An exciton in a polarizable monolayer

The Rytova–Keldysh attraction with screening length r₀ = 0.5 is v = ∫₀^∞ e^(−t) dt/√(r² + 0.25t²). In excitonic units the relative motion in the continuum plane has H = −½∇² + V, with V = −v. Enclose E, the lowest level with angular momentum m = 3.

Bounds are rounded outwards (lower ones down, upper ones up), and coefficients so as to lower each tangent and raise the parabola. Gaps and percentages come from the printed numbers.

On radial functions, with measure r dr, H = −½(d²/dr² + (1/r)d/dr) + 4.5/r² + V. Near 0, v ≈ 2 ln(0.5615/r) + 4r, and far out v ≈ 1/r − 0.25/r³. Since V ≥ −1/r, the Coulomb level with no nodes, n = 7/2, gives E ≥ −1²/(2·3.5²) = −2/49. V is convex in 1/r, so it lies above its tangent at r = 12, −0.00029 − 0.995/r. Hence E ≥ −0.00029 − 0.995²/(2·3.5²) ≥ −0.0407. V is concave in r², so it lies below the parabola −0.0935 + 0.0001218r² that touches at r = 16. Its frequency is ω = √0.0002436, so E ≤ −0.0935 + 4ω ≤ −0.031.

The positive function ψ = r³ (r + 1.9)^(0.01691) exp(−0.2889r) has
  Hψ/ψ = V − 0.041731605 + 0.98/r + 0.036035299/(r + 1.9) + 0.00831202595/(r + 1.9)².
Interval arithmetic shows that this exceeds −0.0419 everywhere, so by Barta's theorem E does too.
Some values, each from the unrounded v:
r | r·v | V | tangent | parabola | Hψ/ψ
0.4 | 0.705 | −1.76 | −2.49 | −0.0935 | 0.664
1 | 0.881 | −0.881 | −0.995 | −0.0934 | 0.0705
4 | 0.986 | −0.247 | −0.249 | −0.0916 | −0.0369
7 | 0.995 | −0.142 | −0.142 | −0.0875 | −0.0397
10 | 0.998 | −0.0998 | −0.0998 | −0.0813 | −0.0404
20 | 0.999 | −0.0500 | −0.0500 | −0.0448 | −0.0410
40 | 1.00 | −0.0250 | −0.0252 | 0.101 | −0.0414
70 | 1.00 | −0.0143 | −0.0145 | 0.503 | −0.0415

Temple's E ≥ ⟨H⟩ − variance/(ρ − ⟨H⟩) needs a floor ρ under all but one level of m = 3. The tangent at r = 20, with n = 9/2, gives −0.00007 − 0.9982²/(2·4.5²) ≥ −0.02468. That is used as ρ. The trial φ = r³ (1 + 0.35r)exp(−0.35r) has Hφ = r³ (0.49 − 0.0214375r)exp(−0.35r) + Vφ, so ⟨H⟩ ≈ 0.040833 − 0.081285 = −0.040452, the first term being kinetic, with variance 1.46e-5. Subtracting 1.46e-5/0.0158 gives E ≥ −0.04138.

Lehmann's and Ritz's bounds from r³ (1 + αr)exp(−αr), with a geometric sequence of α chosen afresh in each row. The moments (uncertified) are Ritz's, and the variance is that of the mixture with the highest Temple bound. Gaps are relative to the binding at the best upper bound.
functions | first α | ratio | ⟨r⟩ | ⟨v⟩ | variance | lower | upper | gap/binding | seconds, given the α
1 | 0.35 | – | 13.8 | 0.0813 | 1.5e-5 | −0.04138 | −0.04045 | 0.023 | 0.006
2 | 0.33 | 2 | 14.1 | 0.0805 | 1.1e-6 | −0.040657 | −0.040593 | 0.0016 | 0.007
3 | 0.33 | 1.5 | 14.0 | 0.0812 | 3.5e-7 | −0.040619 | −0.040598 | 5.2e-4 | 0.009
5 | 0.3 | 1.3 | 14.1 | 0.0808 | 8.9e-8 | −0.0406095 | −0.0406070 | 6.2e-5 | 0.01
8 | 0.3 | 1.3 | 14.1 | 0.0808 | 2.8e-9 | −0.040607138 | −0.040607118 | 4.9e-7 | 0.02

So −0.040607138 ≤ E ≤ −0.040607118. Half of the variance comes from r < 4.5 with one function, and from r < 27 with 8. Relative to the binding energy, the earlier lower bounds fall short of the best upper one by 0.52% (Coulomb), 0.23% (tangent) and 3.2% (Barta). With reduced mass 0.2 and mean permittivity 6, the units are 1.59 nm and 151 meV, and the binding is about 6.13 meV.

Varying r₀:
r₀ | tangent | parabola | lower | upper
0.175 | −0.04081 | −0.0311 | −0.040790 | −0.040789
0.35 | −0.04076 | −0.0311 | −0.040712 | −0.040710
0.5 | −0.0407 | −0.031 | −0.040608 | −0.040607
0.7 | −0.04057 | −0.031 | −0.040425 | −0.040424
1.4 | −0.03991 | −0.0307 | −0.039514 | −0.039513